A one-dimensional cluster A₃B with contact forces

The real line holds three bosons A of mass 1 and one particle B of mass 3. H = Σpᵢ²/2mᵢ + Σgᵢⱼδ(xᵢ − xⱼ) over six pairs (ħ = 1), where g(AA) = −3 and g(AB) = −1. Is A₃B stable, and where is the bottom E of its spectrum?

Decimal bounds, including those on the margin of stability, are rounded outwards (lower ones down, upper ones up). Percentages come from the printed bounds.

A pair of reduced mass μ has the cusp exp(−κ|x|), with κ = −μg: κ(AA) = 3 × 1/2 = 3/2 and κ(AB) = 1 × 3/4 = 3/4. So A₂ is bound at −½ × 3/2 × 3 = −9/4 and AB is bound at −½ × 3/4 × 1 = −3/8.

Hall–Post: the internal kinetic energy is the sum of the pairs' relative ones with weights (mᵢ + mⱼ)/6, and each weight divides that pair's energy. That gives E ≥ −3 × (9/4)/(1/3) − 3 × (3/8)/(2/3) = −351/16 = −21.9375.

Barta: E is at least the least Hψ/ψ of any positive ψ. The product ψ of the six cusps cancels every δ, and decays in each gap at the rate a = Σκ of the pairs spanning it. With vᵢ = −∂ᵢ ln ψ/mᵢ, the two orderings up to reflection have
ordering | a | v | Hψ/ψ = −Σ½mv² | probability
AAAB | 15/4, 9/2, 9/4 | −15/4, −3/4, 9/4, 3/4 | −225/32 − 9/32 − 81/32 − 27/32 = −171/16 | 5/8
AABA | 15/4, 9/2, 15/4 | −15/4, −3/4, 1/4, 15/4 | −225/32 − 9/32 − 3/32 − 225/32 = −231/16 | 3/8
The least value, in AABA, proves E ≥ −231/16 = −14.4375. The probabilities go as 1/Πa, and averaging gives E ≤ −387/32 ≤ −12.0937.

The v need not be a gradient. Squaring ∂ᵢ + mᵢvᵢ proves E ≥ −max Σ½mv² whenever the separation speeds of two neighbours, before and after their exchange, add up to at least −2g: 6 for AA and 2 for AB. The optimum rounds to this, with v reversed and negated in mirror images.
ordering | v | Σ½mv²
AAAB | −4.05, −1.05, 1.95, 1.05 | 12.3075
AABA | −3.65, −0.65, 0.35, 3.25 | 12.3375
In AAAB, for instance, AA has 2 × 3 = 6 and AB has −0.9 + 2.9 = 2 with AABA. Hence E ≥ −12.3375.

For an upper bound, let the rate in a gap depend freely on the two groups that it separates: a = 3.7 for A–A₂B, 2.8 for B–A₃ and 4.7 for A₂–AB.
ordering | probability | v | Σ½mv² | contacts Σga
AAAB | 0.5692 | −3.7, −1, 1.9, 14/15 | 10.46 | −11.1 − 14.1 − 2.8 = −28
AABA | 0.4308 | −3.7, −1, 1/3, 3.7 | 14.36 | −11.1 − 4.7 − 3.7 = −19.5
The unrounded entries give E ≤ −12.2017, and sums of 3, 8 and 24 such functions, with identical particles told apart and then symmetrized, give −12.2341, −12.2597 and −12.2650 (1.2 s).

Against E ≤ −12.2650, relative gaps are 79% for Hall–Post, 18% for Barta and 0.47% for the unrounded v, whose bound is −12.3223 (9 ms). Uncertified, the optimum's multipliers (and the trial state) give probability 0.507 (0.538) to AAAB and 0.493 (0.462) to AABA, while ⟨δ⟩ is 2.15 (2.14) for AA and 1.77 (1.76) for AB.

The same bound on the fragments gives thresholds of −9 for B + A₃, at least −3.7277 for A + A₂B and −21/8 for A₂ + AB. So A₃B is stable, by at least 3.2650 and at most 3.3223, against B + A₃.